Raising a lower bound a few operators at a time: 5 electrons in 6 orbitals of Al₃ as a chain with spacing 2.55 Å and an angle of 65°

Al₃, as a chain with spacing 2.55 Å and an angle of 65°. It lies in the yz plane. We keep 5 electrons in 6 delocalized ROHF/cc-pVDZ orbitals of the doublet, named by their main parts, and freeze the other 34. Filled in the mean field: 1 = s(Al1) + σ(Al1–Al2), 2 = s(Al1) − σ(Al1–Al2). Half filled: 3 = σ(Al1–Al2–Al3). Empty: 4 = px(Al1), 5 = π*(Al1–Al2), 6 = σ*(Al1–Al2).

Let a_p and b_p remove an up and a down electron from orbital p, and E_pq = a_p†a_q + b_p†b_q. Then H = Σ h_pq E_pq + ½ Σ (pq|rs) (E_pq E_rs − δ_qr E_ps) is defined by these rounded integrals, with h_pq = h_qp and (pq|rs) = (qp|rs) = (rs|pq). Any others are set to zero. That can drop small repulsion integrals, apart from their mean field, which we add to h. With that and the rounding, this H is only a model of the active space. Energies are in millihartree.
h11 = −1525, h22 = −1236, h33 = −1090, h44 = −1158, h55 = −1076, h66 = −974, h12 = 25, h13 = −69, h15 = 24, h16 = −82, h23 = 39, h25 = −46, h26 = −66, h35 = −48, h36 = −53, h56 = 46
(11|11) = 339, (11|22) = 277, (11|33) = 241, (11|44) = 293, (11|55) = 278, (11|66) = 284, (22|22) = 270, (22|33) = 215, (22|44) = 247, (22|55) = 247, (22|66) = 252, (33|33) = 229, (33|44) = 209, (33|55) = 217, (33|66) = 224, (44|44) = 322, (44|55) = 264, (44|66) = 239, (55|55) = 279, (55|66) = 238, (66|66) = 271
(12|12) = 64, (13|13) = 35, (14|14) = 50, (15|15) = 37, (16|16) = 37, (23|23) = 30, (24|24) = 23, (25|25) = 34, (26|26) = 35, (34|34) = 9, (35|35) = 27, (36|36) = 23, (45|45) = 15, (46|46) = 13, (56|56) = 16
(11|12) = −12, (11|13) = 18, (11|16) = 35, (11|23) = −19, (11|25) = 19, (11|26) = 21, (11|35) = 26, (11|36) = 19, (11|56) = −13, (22|12) = −8, (22|23) = −11, (22|25) = 9, (22|26) = 16, (22|36) = 17, (22|56) = −12, (33|13) = 23, (33|16) = 10, (33|26) = 12, (44|12) = 36, (44|16) = 38, (44|23) = −36, (44|25) = 28, (44|35) = 34, (44|36) = 28, (44|56) = −13, (55|12) = 24, (55|16) = 27, (55|23) = −21, (55|25) = 21, (55|35) = 29, (55|36) = 18, (55|56) = −13, (66|12) = −22, (66|13) = 12, (66|16) = 13, (66|26) = 22
(12|13) = −11, (12|15) = 10, (12|16) = 12, (12|23) = −27, (12|25) = 24, (12|26) = −37, (12|35) = 16, (12|36) = 19, (13|15) = 16, (13|23) = 9, (13|25) = 9, (13|26) = 13, (13|56) = 13, (14|24) = 26, (14|34) = −10, (14|46) = 17, (15|25) = 19, (15|35) = −15, (15|56) = 12, (16|25) = 10, (16|35) = 16, (23|25) = −12, (23|26) = 20, (23|35) = −17, (23|36) = −14, (24|34) = −10, (25|26) = −11, (25|36) = 12, (26|35) = −8, (26|36) = −10, (35|36) = 13

E₀ is the lowest energy of this finite-basis H for 5 electrons with total spin 1/2. ⟨H⟩ is linear in the moments γ_pq = ⟨E_pq⟩ and Γ(pq|rs) = ⟨E_pq E_rs⟩ − δ_qr γ_ps, the spin-free one- and two-electron reduced density matrices (RDMs). As H is real, we can take the state to be real, with γ_pq = γ_qp and Γ(pq|rs) = Γ(rs|pq) = Γ(qp|sr). Minimizing ⟨H⟩ over all values of the moments that meet a chosen set of necessary conditions is a semidefinite program, and gives a lower bound (the variational 2-RDM method, or bootstrap).

Our operators are the excitations E_pq, the triplet excitations M_pq = √6 b_p†a_q, the singlet pairs S_pq = b_q a_p + b_p a_q, the triplet pairs T_pq = √6 a_q a_p, the hole pairs S† and T†, and c_p = √2 a_p and c†. The square roots only clear fractions. Averaging a state over all directions of its spin leaves γ and Γ unchanged, so we always do so, for trial states too. Then γ and Γ determine the averages of our operators' products. Normal ordering gives
⟨E_pq†E_rs⟩ = δ_pr γ_qs + Γ(qp|rs)
⟨S_pq†S_rs⟩ = Γ(pr|qs) + Γ(ps|qr)
⟨T_pq†T_rs⟩ = Γ(pr|qs) − Γ(ps|qr)
For holes, add 2δ_pq w_rs + 2δ_rs w_pq − δ_ps w_rq − δ_rq w_ps to each Γ(pq|rs), where w = δ − γ.

The N-representability conditions that we impose are:
- Sum rules, two for the number of electrons and one for the total spin: Σ γ_pp = 5, Σ_r Γ(pq|rr) = 4γ_pq and Σ Γ(pq|qp) = −4.
- Box bounds: 0 ≤ γ_pp ≤ 2, 0 ≤ Γ(pp|qq) ≤ 4, and any other γ is within ±1 and Γ within ±2.
- ⟨A†A⟩ ≥ 0 for each single operator A above.
- The square O†O has ⟨O†O⟩ ≥ 0 for every real combination O of the operators in a chosen basis, so that their moment matrix ⟨A†B⟩ is positive semidefinite. It has a block for each type of operator, and the constant 1 counts as type E. Complete blocks give the P (S, T), Q (S†, T†) and G (E, M) conditions.

This H is small enough to diagonalize, so we do that first. To make a trial state, we take the main kets of the exact lowest state, and optimize and round their amplitudes. This trial state, which we don't normalize, gives an upper bound. In its kets, pq creates the singlet pair a_p†b_q† + a_q†b_p†, pp creates a_p†b_p†, and a lone p creates a_p†.
ψ = 100|11 22 3⟩ − 8|11 55 3⟩ − 8|22 44 3⟩ − 7|11 35 2⟩ − 7|11 44 3⟩ + 6|12 44 3⟩ − 5|11 44 2⟩ − 5|11 66 3⟩ − 5|22 55 3⟩ − 4|11 33 5⟩ + 4|11 33 6⟩ + 4|12 55 3⟩ − 3|11 25 3⟩ − 3|11 25 6⟩ + 3|22 33 5⟩ − 3|22 44 1⟩ − 3|22 55 1⟩ − 3|22 66 3⟩ − 2|11 36 2⟩ + 2|11 56 3⟩ − 2|16 22 5⟩ + 2|25 33 1⟩ + 2|26 33 1⟩ − |16 25 3⟩
Its energy is U ≈ −4201.974, and its correlation energy, counted from its first ket, is 26. The orbitals hold 1.97, 1.94, 1.00, 0.04, 0.04 and 0.01 electrons. By the gap we mean U minus the lower bound, and by a gain or loss a rise or fall of the lower bound. We also solve with complete blocks beforehand, and use that bound and E₀ to judge our progress and decide when to stop.

We start from the 100 operators that come nearest to annihilating ψ, and add 9 by a quick search that, after each solve, takes the candidate with the highest estimated gain per operator. That gives this basis:
Block E: all but the constant, E11, E22, E31, E33, E41, E42, E43, E51, E61, E62 and E63
Block M: all but M31, M33, M41, M42, M43, M53 and M63
Block S: all but S11, S12, S13, S22 and S23
Block S†: all but S34†, S35†, S36†, S45†, S46†, S55†, S56† and S66†
Block T: all but T12, T13 and T23
Block T†: all but T34†, T35†, T36†, T45†, T46† and T56†
Block c: c4, c5, c6
Block c†: c1†, c2†
The bound is then −4269.1.

At each step we look for single operators or small groups that would rule out the current minimizer, and shortlist them, mainly by cheap estimates that use ψ. We try each candidate by solving again, and keep the one that raises the bound most per operator. Those that we show or work through are picked afterwards: the winner, and a sample that favours large gains and violations. Choices are made before rounding, and ties or very near ties are broken arbitrarily. Gains, losses and computed bounds follow from the rounded gaps, so a very small gain or loss shows as zero. Moments, matrix entries, weights and other diagnostics are each rounded from unrounded values, so they can disagree in the last digits, or show as zero when small. Numbers are computed in floating point unless they are called proved. Proved bounds are rounded outwards, and the windows between them come from the printed numbers, as do percentages. By the minimizer we mean the optimal moments, taken near their analytic centre if they aren't unique.

In tables, O combines the new operators, and perhaps some already in the basis, so that its square has a negative average at the minimizer.

Steps 1 to 3, showing only what we keep:
step | gap | add | O | ⟨O†O⟩ | in ψ | gain
1 | 67.1 | S55† | S22† + 0.9 S11† + 0.4 S55† + 0.3 S44† | −0.48 | 0.46 | 14.1
2 | 53.0 | S35† | S11† + 0.8 S35† + 0.7 S33† | −1.0 | 0.60 | 10.6
3 | 42.4 | S66† | S11† + 0.7 S22† + 0.3 S66† + 0.2 S44† | −0.21 | 0.30 | 6.7

The dual solution is a certificate: it writes ⟨H⟩ as the bound plus nonnegative terms, such as weighted squares. A term's slack is its value in ψ, so the slacks add up to the gap and show where the bound, or ψ, falls short. In a tight certificate, an operator's square can therefore have a large weight only if the operator nearly annihilates ψ. A certificate's split into squares isn't unique, so squares that we quote in different places can come from different splits. If a square averages to −v at the minimizer, forcing it up to zero should raise the bound by about kv²/2, where k is its stiffness. A new operator often gains more than that, since it allows other squares too. One extra solve gives the stiffness of every square: 1/k = gᵀ(∇²Φ)⁻¹g, where g is the gradient of that average with respect to the independent moments, and Φ = −μ Σ log det is the interior-point solver's barrier, summed over the blocks and scalar inequalities, at the central path's point with μ = gap/200.

Step 4. The gap is 35.7. We try 30 candidates, and show 11.
Terms with most slack, taking at most one from each block: the square of S11† + 0.78 S12† + 0.46 S22† − 0.4 S23† + … with weight 42 has 8; the square of E16 − 0.84 E26 + 0.84 E36 + 0.71 E44 + … with weight 35 has 6.
(a) The minimizer has Γ(24|34) = 0.132 (0.05 in ψ; coefficient −20 in ⟨H⟩, counting every term with this moment), Γ(23|36) = 0.23 (0.02 in ψ; coefficient −28 in ⟨H⟩), Γ(44|44) = 0.006 (0.04 in ψ), Γ(22|33) = 1.79, Γ(23|32) = −0.87, Γ(26|33) = −0.05, Γ(33|66) = 0.06, Γ(34|64) = −0.006 and Γ(36|63) = 0.00. For O = S44 + 0.5 S36 − 0.4 S23,
⟨O†O⟩ = 2Γ(44|44) + 0.25[Γ(33|66) + Γ(36|63)] + 0.16[Γ(22|33) + Γ(23|32)] + 2Γ(34|64) − 1.6Γ(24|34) − 0.4[Γ(23|36) + Γ(26|33)] = 0.012 + 0.015 + 0.147 − 0.012 − 0.211 − 0.072 = −0.121, against 0.16 in ψ.
Adding S23 would give the enlarged matrix the lowest eigenvalue −0.20, whose eigenvector's square has stiffness 73, which suggests a gain of 1.5. It gains 2.9.
(b) The minimizer has Γ(13|26) = −0.23 (−0.04 in ψ; coefficient 26 in ⟨H⟩), Γ(26|26) = −0.25 (−0.09 in ψ; coefficient 35 in ⟨H⟩), Γ(13|31) = −1.012 (−0.981 in ψ; coefficient 35 in ⟨H⟩), γ22 = 1.78, γ33 = 1.043, γ66 = 0.079, Γ(13|62) = −0.009 and Γ(26|62) = −0.026. For O = E13 + 0.8 E26 + 0.2 E62,
⟨O†O⟩ = [γ33 + Γ(13|31)] + 0.64[γ66 + Γ(26|62)] + 0.04[γ22 + Γ(26|62)] + 1.6Γ(13|62) + 0.4Γ(13|26) + 0.32Γ(26|26) = 0.031 + 0.034 + 0.070 − 0.014 − 0.092 − 0.080 = −0.051, against 0.057 in ψ.
Adding E62 would give eigenvalue −0.074 and stiffness 630, so we expect 1.7. It gains 3.8.
Gains from other candidates: E11, E33 and E63 → 5.5; E33 and E61 → 3.8; M53 → 2.0; S11, S22 and S23 → 8.2; S22 → 2.2; S36† → 3.2; T12 → 0.3; T23 → 1.0; T56† → 0.2.
We keep E62.

Step 5. The gap is 31.9. We try 30 candidates, and show 9.
Slack in each block or other part of the certificate, leaving out any that rounds to zero: E 11.2, M 7.8, S 2.6, S† 9.1, T 1.2.
The off-diagonal moments that lower the minimizer's energy most, relative to ψ, are γ35 = 0.18 (0.00 in ψ; coefficient −96 in ⟨H⟩), γ13 = 0.07 (0.01 in ψ; coefficient −138 in ⟨H⟩), γ25 = 0.09 (0.01 in ψ; coefficient −92 in ⟨H⟩) and Γ(16|35) = −0.23 (−0.04 in ψ; coefficient 32 in ⟨H⟩).
The minimizer has γ35 = 0.18 (0.00 in ψ; coefficient −96 in ⟨H⟩) and Γ(15|33) = −0.13 (0.00 in ψ; coefficient 0 in ⟨H⟩). For A = E35, B = E15, C = E55 and D = E33,
⟨A†A⟩ = γ55 + Γ(35|53) = 0.080
⟨A†B⟩ = Γ(15|53) = 0.008, ⟨B†B⟩ = γ55 + Γ(15|51) = 0.043
⟨A†C⟩ = Γ(35|55) = −0.032, ⟨B†C⟩ = Γ(15|55) = 0.006, ⟨C†C⟩ = γ55 + Γ(55|55) = 0.16
⟨A†D⟩ = γ35 + Γ(33|35) = 0.232, ⟨B†D⟩ = Γ(15|33) = −0.130, ⟨C†D⟩ = Γ(33|55) = 0.10, ⟨D†D⟩ = γ33 + Γ(33|33) = 1.17
So O = A − 0.9B + 0.4C − 0.3D has ⟨O†O⟩ = −0.032, against 0.13 in ψ.
Adding E33 would give eigenvalue −0.061 and stiffness 220, so we expect 0.4. It gains 1.3.
Other candidates:
add | lowest eigenvector of the enlarged matrix | eigenvalue −v | eigenvector's square in ψ | k | kv²/2 | gain
E31 | 0.8 E26 + 0.3 E25 + 0.3 E16 + 0.2 E31 + … | −0.040 | 0.038 | 120 | 0.1 | 1.1
E41 | 0.9 E14 + 0.4 E24 + 0.1 E41 + 0.1 E64 + … | −0.031 | 0.021 | 630 | 0.3 | 0.5
E61 | 0.7 E16 + 0.5 E35 + 0.2 E36 + 0.1 E61 + … | −0.031 | 0.053 | 1700 | 0.8 | 1.9
M53 | 0.5 M55 + 0.5 M26 + 0.4 M13 − 0.3 M53 + … | −0.20 | 0.21 | 42 | 0.8 | 1.9
S22 | 0.7 S44 + 0.4 S55 + 0.4 S66 + 0.2 S22 + … | −0.19 | 0.12 | 74 | 1.3 | 2.0
S23 | 0.6 S44 − 0.4 S23 + 0.4 S35 + 0.3 S25 + … | −0.22 | 0.14 | 55 | 1.3 | 3.1
S36† | 0.5 S12† − 0.5 S23† − 0.4 S33† + 0.4 S36† + … | −0.15 | 0.15 | 4.7 | 0.1 | 2.7
T13 | 0.5 T16 − 0.5 T15 − 0.4 T26 + 0.2 T13 + … | −0.039 | 0.11 | 95 | 0.1 | 0.3
We keep S23.

Step 6. The gap is 28.78. We try 29 candidates, and show 8.
The minimizer has Γ(25|62) = −0.019 (−0.002 in ψ; coefficient −22 in ⟨H⟩) and Γ(22|35) = 0.16 (0.00 in ψ; coefficient 0 in ⟨H⟩). For A = T25, B = T26 and C = T23,
⟨A†A⟩ = Γ(22|55) − Γ(25|52) = 0.043
⟨A†B⟩ = Γ(22|56) − Γ(25|62) = 0.029, ⟨B†B⟩ = Γ(22|66) − Γ(26|62) = 0.027
⟨A†C⟩ = Γ(22|35) − Γ(23|52) = 0.24, ⟨B†C⟩ = Γ(22|36) − Γ(23|62) = −0.09, ⟨C†C⟩ = Γ(22|33) − Γ(23|32) = 2.81
So O = A − B − 0.1C has ⟨O†O⟩ = −0.026, against 0.077 in ψ.
Adding T23 would give eigenvalue −0.025 and stiffness 140, so we expect 0.04. It gains 0.10.
Other candidates:
add | eigenvector | −v | in ψ | k | kv²/2 | gain
E33 | 0.6 E15 − 0.5 E16 − 0.3 E35 + 0.1 E33 + … | −0.015 | 0.068 | 710 | 0.08 | 0.29
E61 | 0.7 E16 + 0.5 E35 + 0.2 E44 + 0.1 E61 + … | −0.032 | 0.053 | 1500 | 0.77 | 1.89
M33 | 0.6 M36 + 0.5 M26 + 0.4 M25 + 0.2 M33 + … | −0.068 | 0.10 | 41 | 0.09 | 0.44
M53 | 0.6 M13 − 0.5 M15 + 0.3 M26 − 0.2 M53 + … | −0.083 | 0.10 | 100 | 0.34 | 0.69
S11, S12, S22 | 0.7 S44 + 0.4 S55 + 0.3 S66 + 0.3 S36 + … | −0.35 | 0.073 | 88 | 5.4 | 6.89
S22 | 0.8 S44 + 0.4 S55 + 0.3 S66 + 0.2 S22 + … | −0.20 | 0.13 | 82 | 1.6 | 2.42
S36† | 0.6 S12† − 0.4 S33† + 0.3 S22† + 0.3 S36† + … | −0.12 | 0.11 | 6.8 | 0.05 | 1.91
We keep S22. The new certificate has S22 in the square of S44 + 0.9 S66 + 0.71 S55 + 0.27 S22 + …, with weight 8.2, and its cross terms with S22 supply 8.7 of the coefficient 23 of Γ(24|24) in ⟨H⟩.

Step 7. The gap is 26.36. We try 30 candidates, and show 10.
Terms with most slack: the square of E16 − 0.82 E26 + 0.69 E21 + 0.59 E25 + … with weight 43 has 5; the square of S11† + 0.91 S12† − 0.37 S13† + 0.29 S22† + … with weight 52 has 5; the square of M16 − 0.53 M11 − 0.38 M12 + 0.3 M26 + … with weight 19 has 3.0.
The minimizer has γ33 = 1.05 (1.00 in ψ) and Γ(11|22) = 3.59 (3.83 in ψ). For A = S33†, B = S12† and C = S36†,
⟨A†A⟩ = 4 − 4γ33 + 2Γ(33|33) = 0.01
⟨A†B⟩ = 2Γ(13|23) = 0.001, ⟨B†B⟩ = 2 − γ11 − γ22 + Γ(11|22) + Γ(12|21) = 0.06
⟨A†C⟩ = −2γ36 + 2Γ(33|36) = 0.17, ⟨B†C⟩ = Γ(13|26) + Γ(16|23) = −0.24, ⟨C†C⟩ = 2 − γ33 − γ66 + Γ(33|66) + Γ(36|63) = 0.95
So O = A − 0.8B − 0.4C has ⟨O†O⟩ = −0.091, against 0.19 in ψ.
Adding S36† would give eigenvalue −0.11 and stiffness 4.1, so we expect 0.02. It gains 1.57.
Other candidates:
add | eigenvector | −v | in ψ | k | kv²/2 | gain
E11, E33, E61 | 0.6 E33 − 0.5 E16 − 0.3 E35 + 0.3 E15 + … | −0.10 | 0.046 | 130 | 0.65 | 3.41
E11, E33, E63 | 0.6 E33 − 0.4 E25 + 0.4 E15 − 0.3 E16 + … | −0.10 | 0.039 | 140 | 0.70 | 2.68
E61 | 0.7 E16 + 0.5 E35 + 0.2 E25 + 0.1 E61 + … | −0.035 | 0.054 | 1200 | 0.74 | 1.86
E63 | 0.6 E25 + 0.4 E21 − 0.3 E23 + 0.2 E63 + … | −0.032 | 0.038 | 32 | 0.02 | 1.07
M33 | 0.6 M36 + 0.5 M25 + 0.4 M26 + 0.2 M33 + … | −0.078 | 0.11 | 25 | 0.08 | 0.68
S11, S12, S13 | 0.7 S44 + 0.5 S55 + 0.3 S36 + 0.2 S12 + … | −0.22 | 0.053 | 4.9 | 0.12 | 5.71
S12 | 0.8 S44 + 0.4 S36 + 0.3 S55 + 0.3 S12 + … | −0.13 | 0.067 | 180 | 1.5 | 2.23
S56† | 0.5 S23† + 0.5 S13† − 0.4 S11† + 0.1 S56† + … | −0.030 | 0.060 | 190 | 0.09 | 0.43
T23 | 0.7 T25 − 0.5 T26 + 0.3 T36 − 0.1 T23 + … | −0.021 | 0.054 | 120 | 0.03 | 0.07
We keep S12.

Step 8. The gap is 24.13. We try 31 candidates, and show 9.
The minimizer has Γ(14|14) = −0.25 (−0.15 in ψ; coefficient 50 in ⟨H⟩) and Γ(14|24) = −0.146 (−0.114 in ψ; coefficient 52 in ⟨H⟩). For A = S44, B = S12, C = S11 and D = S22,
⟨A†A⟩ = 2Γ(44|44) = 0.088
⟨A†B⟩ = 2Γ(14|24) = −0.291, ⟨B†B⟩ = Γ(11|22) + Γ(12|21) = 1.81
⟨A†C⟩ = 2Γ(14|14) = −0.50, ⟨B†C⟩ = 2Γ(11|12) = −0.02, ⟨C†C⟩ = 2Γ(11|11) = 3.78
⟨A†D⟩ = 2Γ(24|24) = −0.32, ⟨B†D⟩ = 2Γ(12|22) = 0.01, ⟨C†D⟩ = 2Γ(12|12) = 0.05, ⟨D†D⟩ = 2Γ(22|22) = 3.59
So O = A + 0.2B + 0.1C + 0.1D has ⟨O†O⟩ = −0.046, against 0.031 in ψ.
Adding S11 would give eigenvalue −0.10 and stiffness 340, so we expect 1.7. It gains 2.24.
Other candidates:
add | eigenvector | −v | in ψ | k | kv²/2 | gain
E11, E33 | 0.6 E33 − 0.4 E25 + 0.3 E15 − 0.3 E11 + … | −0.065 | 0.022 | 170 | 0.36 | 1.20
E11, E33, E63 | 0.6 E33 − 0.5 E25 + 0.3 E15 − 0.3 E11 + … | −0.10 | 0.037 | 150 | 0.75 | 2.46
E33 | 0.6 E16 + 0.5 E25 − 0.4 E15 − 0.2 E33 + … | −0.017 | 0.057 | 680 | 0.10 | 0.38
E61 | 0.7 E16 + 0.5 E35 + 0.3 E25 + 0.1 E61 + … | −0.032 | 0.047 | 1700 | 0.87 | 1.93
M33 | 0.6 M36 + 0.5 M25 − 0.3 M35 + 0.2 M33 + … | −0.061 | 0.092 | 32 | 0.06 | 0.43
M43 | 0.6 M34 + 0.5 M46 − 0.4 M54 + 0.06 M43 + … | −0.0058 | 0.045 | 53 | <0.01 | 0.00
M53 | 0.6 M13 − 0.5 M15 + 0.4 M26 − 0.2 M53 + … | −0.064 | 0.10 | 99 | 0.20 | 0.40
S13 | 0.7 S55 + 0.3 S44 − 0.3 S13 + 0.3 S33 + … | −0.10 | 0.079 | 7.9 | 0.04 | 0.83
We keep S11.

Step 9. The gap is 21.89. We try 31 candidates, and show 9.
Off the diagonal, the energy is lowered most by γ13 = 0.06 (0.01 in ψ; coefficient −138 in ⟨H⟩), γ16 = 0.04 (0.00 in ψ; coefficient −164 in ⟨H⟩) and γ25 = 0.08 (0.01 in ψ; coefficient −92 in ⟨H⟩).
add | eigenvector | −v | in ψ | k | kv²/2 | gain
E11, E33 | 0.6 E33 − 0.4 E25 + 0.3 E15 − 0.3 E16 + … | −0.064 | 0.025 | 180 | 0.37 | 1.35
E11, E33, E63 | 0.6 E33 − 0.5 E25 + 0.4 E15 − 0.3 E16 + … | −0.088 | 0.036 | 120 | 0.46 | 2.36
E61 | 0.7 E16 + 0.4 E35 + 0.3 E25 + 0.1 E61 + … | −0.030 | 0.043 | 1800 | 0.81 | 1.89
M33 | 0.5 M36 + 0.5 M25 + 0.4 M26 + 0.1 M33 + … | −0.051 | 0.086 | 11 | 0.01 | 0.36
S13 | 0.7 S55 + 0.4 S44 − 0.3 S13 − 0.3 S56 + … | −0.11 | 0.074 | 4.2 | 0.03 | 1.24
S36† | 0.6 S12† − 0.4 S23† − 0.3 S13† + 0.3 S36† + … | −0.063 | 0.077 | 1.7 | <0.01 | 0.72
S56† | 0.5 S13† − 0.5 S11† − 0.4 S22† + 0.1 S56† + … | −0.025 | 0.041 | 600 | 0.19 | 0.41
T12 | 0.6 T36 + 0.5 T35 − 0.4 T25 + 0.07 T12 + … | −0.021 | 0.036 | 430 | 0.09 | 0.27
T35†, T36†, T56† | 0.6 T12† − 0.5 T23† + 0.5 T25† − 0.2 T26† + … | −0.0074 | 0.060 | 65 | <0.01 | 0.00
We keep E61.

Step 10. The gap is 20.00. We try 30 candidates, and show 8.
add | eigenvector | −v | in ψ | k | kv²/2 | gain
E22, E33, E63 | 0.5 E25 − 0.5 E33 − 0.5 E15 + 0.2 E22 + … | −0.082 | 0.035 | 97 | 0.33 | 2.10
E31 | 0.7 E26 + 0.4 E25 + 0.4 E15 + 0.2 E31 + … | −0.043 | 0.036 | 23 | 0.02 | 1.28
E33, E63 | 0.6 E25 − 0.5 E15 + 0.3 E16 + 0.2 E21 + … | −0.050 | 0.064 | 83 | 0.10 | 1.38
E51 | 0.4 E15 + 0.4 E13 − 0.4 E35 + 0.1 E51 + … | −0.028 | 0.042 | 920 | 0.36 | 0.71
M53 | 0.6 M13 − 0.5 M15 + 0.4 M26 − 0.2 M53 + … | −0.073 | 0.10 | 130 | 0.35 | 0.53
S13 | 0.7 S55 + 0.4 S44 − 0.3 S13 − 0.3 S35 + … | −0.091 | 0.066 | 4.3 | 0.02 | 1.03
S56† | 0.5 S22† + 0.4 S11† − 0.4 S23† − 0.1 S56† + … | −0.024 | 0.039 | 510 | 0.15 | 0.35
T12 | 0.7 T36 + 0.5 T35 − 0.4 T25 + 0.06 T12 + … | −0.018 | 0.033 | 640 | 0.10 | 0.23
We keep E31.

Step 11. The gap is 18.72. We try 29 candidates.
Terms with most slack: the square of E26 − 0.94 E16 − 0.68 E21 − 0.65 E25 + … with weight 38 has 3.7; the square of S11† + 0.87 S12† − 0.66 S13† + 0.35 S22† + … with weight 39 has 2.6; the square of S36 − 0.66 S56 + 0.59 S25 + 0.52 S44 + … with weight 18 has 1.7.
As a check, we then solve for each operator not yet in block E, with these gains: the constant → 0.63; E11 → 0.50; E22 → 0.64; E33 → 0.78; E41 → 0.02; E42 → 0.02; E43 → 0.02; E51 → 0.51; E63 → 0.64.
And for each not yet in block M: M31 → 0.57; M33 → 0.61; M41 → 0.01; M42 → 0.01; M43 → 0.02; M53 → 0.64; M63 → 0.14.
And for each not yet in block S: S13 → 1.15.
And for each not yet in block S†: S34† → 0.00; S36† → 0.70; S45† → 0.00; S46† → 0.00; S56† → 0.26.
And for each not yet in block T: T12 → 0.07; T13 → 0.25; T23 → 0.50.
And for each not yet in block T†: T34† → 0.00; T35† → 0.03; T36† → 0.00; T45† → 0.00; T46† → 0.00; T56† → 0.00.
The best of these is also the best of our candidates. We keep S13.

Step 12. The gap is 17.57. We try 28 candidates, and show 14.
Slack by part: E 6.9, M 3.3, S 3.2, S† 3.0, T 1.2.
(a) The minimizer has Γ(22|35) = 0.18 (0.00 in ψ; coefficient 0 in ⟨H⟩) and Γ(25|62) = −0.011 (−0.002 in ψ; coefficient −22 in ⟨H⟩). For A = T26, B = T25 and C = T23,
⟨A†A⟩ = Γ(22|66) − Γ(26|62) = 0.012
⟨A†B⟩ = Γ(22|56) − Γ(25|62) = 0.015, ⟨B†B⟩ = Γ(22|55) − Γ(25|52) = 0.040
⟨A†C⟩ = Γ(22|36) − Γ(23|62) = −0.11, ⟨B†C⟩ = Γ(22|35) − Γ(23|52) = 0.27, ⟨C†C⟩ = Γ(22|33) − Γ(23|32) = 2.79
So O = A − 0.9B + 0.1C has ⟨O†O⟩ = −0.025, against 0.069 in ψ.
Adding T23 would give eigenvalue −0.037 and stiffness 210, so we expect 0.14. It gains 0.38.
(b) The minimizer has γ35 = 0.06 (0.00 in ψ; coefficient −96 in ⟨H⟩) and Γ(15|36) = 0.12 (0.02 in ψ; coefficient 0 in ⟨H⟩). For A = E15, B = E13, C = E25 and D = E63,
⟨A†A⟩ = γ55 + Γ(15|51) = 0.040
⟨A†B⟩ = γ35 + Γ(13|51) = 0.008, ⟨B†B⟩ = γ33 + Γ(13|31) = 0.021
⟨A†C⟩ = Γ(15|52) = 0.014, ⟨B†C⟩ = Γ(13|52) = −0.001, ⟨C†C⟩ = γ55 + Γ(25|52) = 0.072
⟨A†D⟩ = Γ(15|36) = 0.121, ⟨B†D⟩ = Γ(13|36) = −0.069, ⟨C†D⟩ = Γ(25|36) = −0.162, ⟨D†D⟩ = γ33 + Γ(36|63) = 1.00
So O = A − 0.9B − 0.7C − 0.3D has ⟨O†O⟩ = −0.031, against 0.075 in ψ.
Adding E63 would give eigenvalue −0.040 and stiffness 290, so we expect 0.23. It gains 0.95.
Gains from other candidates: E11, E33 and E63 → 2.52; E22, E33 and E63 → 2.42; E42 → 0.03; E51 → 0.44; M31 → 0.57; M33 → 0.46; M41 → 0.00; M42 → 0.01; M53 → 0.44; S36† → 0.79; S56† → 0.24; T12 → 0.11.
We keep E63, which moves an electron from σ(Al1–Al2–Al3) to σ*(Al1–Al2).

Step 13. The gap is 16.62. We try 25 candidates, and show 11.
(a) The minimizer has Γ(25|33) = 0.12 (0.01 in ψ; coefficient 0 in ⟨H⟩) and Γ(15|33) = −0.08 (0.00 in ψ; coefficient 0 in ⟨H⟩). For A = E33, B = E15, C = E25 and D = E11,
⟨A†A⟩ = γ33 + Γ(33|33) = 1.021
⟨A†B⟩ = Γ(15|33) = −0.080, ⟨B†B⟩ = γ55 + Γ(15|51) = 0.044
⟨A†C⟩ = Γ(25|33) = 0.117, ⟨B†C⟩ = Γ(15|52) = 0.012, ⟨C†C⟩ = γ55 + Γ(25|52) = 0.073
⟨A†D⟩ = Γ(11|33) = 1.946, ⟨B†D⟩ = γ15 + Γ(11|15) = −0.093, ⟨C†D⟩ = Γ(11|25) = 0.140, ⟨D†D⟩ = γ11 + Γ(11|11) = 3.840
So O = A + 0.7B − 0.7C − 0.5D has ⟨O†O⟩ = −0.032, against 0.032 in ψ.
Adding E11 and E33 would give eigenvalue −0.066 and stiffness 220, so we expect 0.48. They gain 1.57, and separately they gain 0.34 and 0.52.
(b) The minimizer has Γ(22|35) = 0.19 (0.00 in ψ; coefficient 0 in ⟨H⟩) and Γ(22|36) = −0.08 (0.00 in ψ; coefficient 34 in ⟨H⟩). For A = T26, B = T25 and C = T23,
⟨A†A⟩ = Γ(22|66) − Γ(26|62) = 0.008
⟨A†B⟩ = Γ(22|56) − Γ(25|62) = 0.010, ⟨B†B⟩ = Γ(22|55) − Γ(25|52) = 0.045
⟨A†C⟩ = Γ(22|36) − Γ(23|62) = −0.13, ⟨B†C⟩ = Γ(22|35) − Γ(23|52) = 0.28, ⟨C†C⟩ = Γ(22|33) − Γ(23|32) = 2.78
So O = A − 0.7B + 0.1C has ⟨O†O⟩ = −0.021, against 0.056 in ψ.
Adding T23 would give eigenvalue −0.029 and stiffness 260, so we expect 0.11. It gains 0.32.
Gains from other candidates: E11 and E22 → 1.39; E22 and E33 → 1.47; E42 → 0.02; M31 → 0.51; M33 → 0.52; M41 → 0.00; M53 → 0.38; M63 → 0.08; S36† → 0.69.
We keep E11 and E33. To see why E33 and E11 go together, note that E33|11 22 3⟩ = 0.5 E11|11 22 3⟩. So this ket of ψ is annihilated by E33 − 0.5 E11. Its square averages to 0.026 in ψ, against 1.0 for E33 alone. The new certificate has E11 in the square of E33 + 0.73 E56 + 0.56 E12 − 0.5 E11 + …, with weight 13.

Step 14. The gap is 15.05. We try 16 candidates, and show 6.
Off the diagonal, the energy is lowered most by γ13 = 0.05 (0.01 in ψ; coefficient −138 in ⟨H⟩), γ35 = 0.05 (0.00 in ψ; coefficient −96 in ⟨H⟩), Γ(16|35) = −0.14 (−0.04 in ψ; coefficient 32 in ⟨H⟩) and Γ(14|14) = −0.20 (−0.15 in ψ; coefficient 50 in ⟨H⟩).
add | eigenvector | −v | in ψ | k | kv²/2 | gain
1 | 0.4 E35 + 0.3 E15 + 0.3 E44 − 0.6 + … | −0.010 | 0.010 | 6100 | 0.31 | 0.78
E22 | 0.6 E35 − 0.4 E22 + 0.3 E11 + 0.3 E15 + … | −0.039 | 0.027 | 380 | 0.29 | 0.78
M31 | 0.6 M26 + 0.6 M15 − 0.3 M25 − 0.1 M31 + … | −0.026 | 0.041 | 770 | 0.26 | 0.43
M33 | 0.6 M25 + 0.4 M36 + 0.3 M26 + 0.1 M33 + … | −0.042 | 0.047 | 250 | 0.22 | 0.51
S56† | 0.6 S13† − 0.6 S22† + 0.4 S12† + 0.08 S56† + … | −0.013 | 0.024 | 640 | 0.05 | 0.19
T23 | 0.7 T25 + 0.5 T35 − 0.4 T26 − 0.1 T23 + … | −0.023 | 0.048 | 320 | 0.08 | 0.21
We keep the constant.

Step 15. The gap is 14.27. We try 14 candidates, and show 8.
add | eigenvector | −v | in ψ | k | kv²/2 | gain
E51 | 0.7 E15 + 0.4 E13 + 0.3 E25 + 0.1 E51 + … | −0.018 | 0.018 | 1900 | 0.31 | 0.53
M31 | 0.7 M26 + 0.5 M15 − 0.2 M25 − 0.1 M31 + … | −0.025 | 0.037 | 930 | 0.29 | 0.43
M33 | 0.5 M25 + 0.5 M36 + 0.3 M55 + 0.1 M33 + … | −0.034 | 0.045 | 250 | 0.14 | 0.46
S36† | 0.8 S12† − 0.4 S23† + 0.3 S22† + 0.2 S36† + … | −0.027 | 0.031 | 720 | 0.26 | 0.64
S56† | 0.7 S13† + 0.4 S12† − 0.4 S22† + 0.08 S56† + … | −0.011 | 0.024 | 710 | 0.04 | 0.13
T12 | 0.7 T36 − 0.4 T25 + 0.4 T35 + 0.03 T12 + … | −0.0047 | 0.017 | 800 | 0.01 | 0.05
T13 | 0.7 T25 − 0.4 T36 + 0.3 T26 − 0.05 T13 + … | −0.0048 | 0.025 | 720 | 0.01 | 0.05
T23 | 0.7 T25 + 0.5 T35 + 0.3 T15 − 0.09 T23 + … | −0.016 | 0.041 | 480 | 0.06 | 0.17
We keep S36†, which puts a singlet pair into σ(Al1–Al2–Al3) and σ*(Al1–Al2).

Step 16. The gap is 13.63. We try 12 candidates, and show 8.
Terms with most slack: the square of E26 − 0.95 E16 − 0.79 E44 + 0.88 + … with weight 29 has 3.1; the square of S11† + 0.8 S12† − 0.36 S13† + 0.29 S22† + … with weight 49 has 1.7.
add | eigenvector | −v | in ψ | k | kv²/2 | gain
E41 | 0.9 E14 + 0.3 E64 − 0.3 E46 + 0.08 E41 + … | −0.0053 | 0.0082 | 1400 | 0.02 | 0.07
E51 | 0.6 E15 + 0.4 E13 + 0.4 E25 + 0.1 E51 + … | −0.018 | 0.018 | 1800 | 0.29 | 0.50
M31 | 0.6 M26 + 0.5 M15 − 0.3 M25 − 0.08 M31 + … | −0.015 | 0.031 | 1300 | 0.15 | 0.26
M33 | 0.6 M25 + 0.4 M36 + 0.3 M55 + 0.1 M33 + … | −0.037 | 0.043 | 220 | 0.15 | 0.44
M53 | 0.7 M55 − 0.4 M15 − 0.3 M35 − 0.07 M53 + … | −0.011 | 0.040 | 420 | 0.03 | 0.07
S56† | 0.7 S13† − 0.5 S22† + 0.3 S12† + 0.07 S56† + … | −0.0089 | 0.023 | 1000 | 0.04 | 0.13
T13 | 0.7 T25 + 0.4 T56 − 0.4 T36 − 0.05 T13 + … | −0.0064 | 0.027 | 830 | 0.02 | 0.08
T23 | 0.7 T25 + 0.5 T35 + 0.3 T15 − 0.09 T23 + … | −0.017 | 0.043 | 440 | 0.06 | 0.18
We keep E51.

With 17 operators added, the bound is −4215.10 and the gap is 13.13. We stop here, because little is left to gain in this way.

To judge what completing one block would gain, we can add up kv²/2 over the negative eigenvectors that it would have at the last minimizer:
block | lowest eigenvalue | Σ kv²/2 | gain
E | −0.019 | 0.22 | 0.51
M | −0.047 | 0.38 | 0.93
S† | −0.0088 | 0.03 | 0.10
T | −0.019 | 0.12 | 0.31
T† | 0.0060 | 0 | 0.00
Completing every block, which gives all of P, Q and G, would leave a gap of 11.68. Adding the T1 and T2 conditions as well, ⟨O†O + OO†⟩ ≥ 0 for every cubic O, would leave 3.29.

To see which of the first 15 choices still matter, we take each out of the final basis in turn:
operators | gain when added | loss if removed now
S55† | 14.1 | 4.14
S35† | 10.6 | 1.82
S66† | 6.7 | 1.86
E62 | 3.8 | 1.67
S23 | 3.1 | 2.35
S22 | 2.42 | 3.76
S12 | 2.23 | 2.04
S11 | 2.24 | 2.15
E61 | 1.89 | 1.98
E31 | 1.28 | 1.14
S13 | 1.15 | 1.02
E63 | 0.95 | 1.00
E11, E33 | 1.57 | 1.81
1 | 0.78 | 0.89
S36† | 0.64 | 0.61

A cheaper search takes the candidate with the highest score per operator at each step, without trying the others. Let −v be the lowest eigenvalue that the candidate's block would have at the minimizer, and s the average in ψ of that eigenvector's square. To offset the factors √6, we divide the violations in blocks M, T and T† by 3 before comparing them. From the same start, each score picks up to 14 operators, and stops sooner if it finds no candidate that fits. These are its picks, and the gap after each:
By the violation v: S35† → 58.4; S22 → 51.9; S11 → 44.8; S23 → 39.0; S12 → 34.5; S13 → 30.0; S55† → 25.99; S66† → 23.65; S36† → 22.11; E31 → 20.72; E22 and E33 → 19.50; E11 → 18.48; E63 → 17.34.
By the relative violation v/(v + s): S35† → 58.4; E41 → 56.5; S22 → 49.5; S12 → 46.1; S23 → 41.2; S11 → 33.9; E42 → 32.5; S13 → 28.28; S55† → 25.26; S66† → 23.18; E31 → 21.56; S36† → 20.37; E62 → 18.29; E63 → 17.54.
By their product v²/(v + s): S35† → 58.4; S22 → 51.9; S11 → 44.8; S23 → 39.0; S12 → 34.5; S13 → 30.0; S55† → 25.99; S66† → 23.65; S36† → 22.11; E31 → 20.72; E22 and E33 → 19.50; E11 → 18.48; E63 → 17.34.
By the estimate kv²/2, capped at gap × v/(v + s): S11 → 58.0; S55† → 46.0; S23 → 38.5; S22 → 33.2; S35† → 29.56; S12 → 27.37; S66† → 25.09; E62 → 21.89; E61 → 20.00; E51 → 19.29; M53 → 18.68; M31 → 18.17; S13 → 17.22; E31 → 16.23.
The search above left 15.05 after 14 operators.

The sum-of-squares certificate for the conditions that we chose, rounded to rational numbers and verified in exact arithmetic, proves E₀ ≥ −4215.11. These are some of its main squares:
weight | operator | slack
62 | E16 − 0.42 E26 + 0.34 E25 − 0.24 + … | 1.9
62 | S12† + 0.48 S11† − 0.26 S13† − 0.2 S23† + … | 1.0
40 | S11† + 0.26 S22† + 0.15 S33† + 0.13 S44† + … | 0.9
29 | E25 + 0.55 E36 + 0.53 E15 + 0.44 E13 + … | 0.9
28 | S44 + 0.34 S16 + 0.19 S66 + 0.16 S12 + … | 0.3
23 | E35 + 0.68 E44 − 0.66 E13 − 1.52 + … | 1.1
Since E16 takes an electron from the nearly empty σ*(Al1–Al2), it nearly annihilates ψ, and its square averages to only 0.0044 there.
Since S12† puts an electron into the nearly full orbital 1, it nearly annihilates ψ, and its square averages to only 0.021 there.
Note that S11†|22 44 3⟩ = S44†|11 22 3⟩. These kets have amplitudes −8 and 100 in ψ, so they cancel in S11† + 0.08 S44†. Its square averages to 0.017 in ψ, against 0.041 for S11† alone.

With the trial state, we have proved −4215.11 ≤ E₀ ≤ −4201.97, a window of 13.14, or 51% of ψ's correlation energy. Our earlier diagonalization gave E₀ ≈ −4203.55, so the lower bound is off by 11.56 and the upper by 1.58.